Handy–Bessis bounds for the asymmetric double well 0.1x⁸ − x⁵ − 0.5x⁴ + x³

A particle on the whole line has H = ½p² + V, with V = 0.1x⁸ − x⁵ − 0.5x⁴ + x³ and ħ = m = 1. V has a local minimum of −7.49 at x ≈ 1.87; a local minimum of −0.427 at x ≈ −0.928; a local maximum of 0.0752 at x ≈ 0.608. Bound the lowest level, E₀.

Bounds, including derived ones, are rounded outwards (lower ones down, upper ones up). Widths come from the printed numbers.

The lowest state has no node, so μₜ = ∫xᵗψ dx are the moments of a positive measure. For a test function h, (H − E)h = R with
  R = −0.5h″ + (0.1x⁸ − x⁵ − 0.5x⁴ + x³ − E)h.
At E = E₀, ∫Rψ dx = 0. Taking h = xᵗ gives
  0.1μₜ₊₈ − μₜ₊₅ − 0.5μₜ₊₄ + μₜ₊₃ − Eμₜ − 0.5t(t − 1)μₜ₋₂ = 0
With μ₀ = 1, in terms of E, μ₁, μ₂, μ₃, μ₄, μ₅, μ₆ and μ₇,
  μ₈ = 10E − 10μ₃ + 5μ₄ + 10μ₅
  μ₉ = 10Eμ₁ − 10μ₄ + 5μ₅ + 10μ₆
  μ₁₀ = 10 + 10Eμ₂ − 10μ₅ + 5μ₆ + 10μ₇
  μ₁₁ = 100E + 30μ₁ − 100μ₃ + 10Eμ₃ + 50μ₄ + 100μ₅ − 10μ₆ + 5μ₇

Their Hankel matrix must be positive. For instance,
  μ₆μ₈ − μ₇² = 10Eμ₆ − 10μ₃μ₆ + 5μ₄μ₆ + 10μ₅μ₆ − μ₇² ≥ 0
Where that fails, some h has R > 0, which the integral above forbids at E₀. At E = −5.8,
  h = x⁴ − 7x³ + 17.4x² − 18.4x + 7.62
  h″ = 12x² − 42x + 34.8
  R = 0.1x¹² − 0.7x¹¹ + 1.74x¹⁰ − 2.84x⁹ + 7.262x⁸ − 12.9x⁷ + 2.7x⁶ + 18.98x⁵ − 16.41x⁴ − 32.98x³ + 94.92x² − 85.72x + 26.796
R is positive, with minimum 0.023 at x ≈ 1.88. As h > 0 too, the local energy E + R/h exceeds E, and E₀ > −5.8 (Barta).
The table has the best bounds found as more moments are used, each with an exactly checked h. Diagonalization guides the search for E. The interval's width is relative to the first excitation energy, E₁ − E₀ ≈ 3.59.

moments up to | matrix size | E₀ | width | seconds
x⁸ | 5 | ≥ −7.6 | — | 0.03
x¹⁰ | 6 | ≥ −7.6 | — | 0.03
x¹² | 7 | ≥ −5.6 | — | 0.03
x¹⁴ | 8 | [−4.6, 0.5] | 1.4 | 0.04
x¹⁶ | 9 | [−4.4, 0.3] | 1.3 | 0.06
x²⁰ | 11 | [−3.67, −2.5] | 0.33 | 0.08
x²⁴ | 13 | [−3.38, −3.03] | 0.097 | 0.1
x²⁸ | 15 | [−3.228, −3.13] | 0.027 | 0.2
x³² | 17 | [−3.210, −3.188] | 0.0061 | 0.3
x⁴⁰ | 21 | [−3.1960, −3.19485] | 3.2×10⁻⁴ | 0.5

Any positive factor may multiply both the measure and the test function, which changes the recursion. With moments up to x²⁸, and factors scaled to the diagonalized state's size:

factor | E₀ | width
exp(−0.04x²) | [−3.231, −3.14] | 0.025
exp(−0.1x²) | [−3.237, −3.151] | 0.024
exp(−0.2x²) | [−3.25, −3.163] | 0.024
exp(−0.006x⁴) | [−3.228, −3.151] | 0.021
exp(−0.014x⁴) | [−3.228, −3.163] | 0.018
exp(−0.03x⁴) | [−3.226, −3.180] | 0.013

With the factor exp(−0.03x⁴),
  R = −0.5h″ + 0.12x³h′ + (0.1x⁸ − 0.0072x⁶ − x⁵ − 0.5x⁴ + x³ + 0.18x² − E)h
  0.1μₜ₊₈ − 0.0072μₜ₊₆ − μₜ₊₅ − 0.5μₜ₊₄ + μₜ₊₃ + 0.06(2t + 3)μₜ₊₂ − Eμₜ − 0.5t(t − 1)μₜ₋₂ = 0

moments up to | E₀ with this factor | width | seconds
x⁸ | ≥ −7.2 | — | 0.02
x¹⁰ | [−6.7, 1.4] | 2.3 | 0.04
x¹² | [−5.8, 0.5] | 1.8 | 0.05
x¹⁴ | [−4.5, 0.2] | 1.3 | 0.07
x¹⁶ | [−3.9, −0.1] | 1.1 | 0.09
x²⁰ | [−3.65, −2.95] | 0.19 | 0.1
x²⁴ | [−3.26, −3.05] | 0.058 | 0.2
x²⁸ | [−3.226, −3.180] | 0.013 | 0.2
x³² | [−3.1987, −3.188] | 0.0030 | 0.3
x⁴⁰ | [−3.19535, −3.19492] | 1.2×10⁻⁴ | 0.5

E₀ is concave in the coefficient of x⁴ in V, with slope ⟨x⁴⟩. The same method gives E₀ ≥ −3.2876 at −0.51 and E₀ ≥ −3.10398 at −0.49. The chords to E₀ ≤ −3.19492 at −0.5 put ⟨x⁴⟩ in [9.09, 9.27], and diagonalization gives 9.18.

Let E* be the lowest level for V = 0.1x⁸ − 0.5x⁵ − 0.5x⁴ + x³. With test functions exp(−0.03x⁴) h,
  R = −0.5h″ + 0.12x³h′ + (0.1x⁸ − 0.0072x⁶ − 0.5x⁵ − 0.5x⁴ + x³ + 0.18x² − E)h
  0.1μₜ₊₈ − 0.0072μₜ₊₆ − 0.5μₜ₊₅ − 0.5μₜ₊₄ + μₜ₊₃ + 0.06(2t + 3)μₜ₊₂ − Eμₜ − 0.5t(t − 1)μₜ₋₂ = 0
  μ₈ = 10E − 1.8μ₂ − 10μ₃ + 5μ₄ + 5μ₅ + 0.072μ₆
  μ₉ = 10Eμ₁ − 3μ₃ − 10μ₄ + 5μ₅ + 5μ₆ + 0.072μ₇
At E = −0.3,
  h = x⁶ − 2x⁵ − 10x⁴ + 20x³ + 10x² − 40x + 110
  h′ = 6x⁵ − 10x⁴ − 40x³ + 60x² + 20x − 40
  h″ = 30x⁴ − 40x³ − 120x² + 120x + 20
  R = 0.1x¹⁴ − 0.2x¹³ − 1.0072x¹² + 1.5144x¹¹ + 1.572x¹⁰ + 2.856x⁹ + 4.828x⁸ − 26.272x⁷ + 27.908x⁶ − 14.8x⁵ − 108.8x⁴ + 124x³ + 82.8x² − 72x + 23
R is positive, with minimum 1.0 at x ≈ −1.17. Also h > 0, so E* > −0.3.
At E = 0.8,
  h = x² − 2.7
  h′ = 2x
  h″ = 2
  R = 0.1x¹⁰ − 0.2772x⁸ − 0.5x⁷ − 0.48056x⁶ + 2.35x⁵ + 1.77x⁴ − 2.7x³ − 1.286x² + 1.16
R is positive, with minimum 0.12 at x ≈ 0.930. Here h changes sign at x ≈ ±1.64. Kept only where h < 0, so that hR < 0, the test function is a trial state of energy below E, so E* < 0.8.
Moments up to x⁴⁰ put E* in [0.1484611, 0.1484668], and E* − E₀ in [3.343381, 3.343817].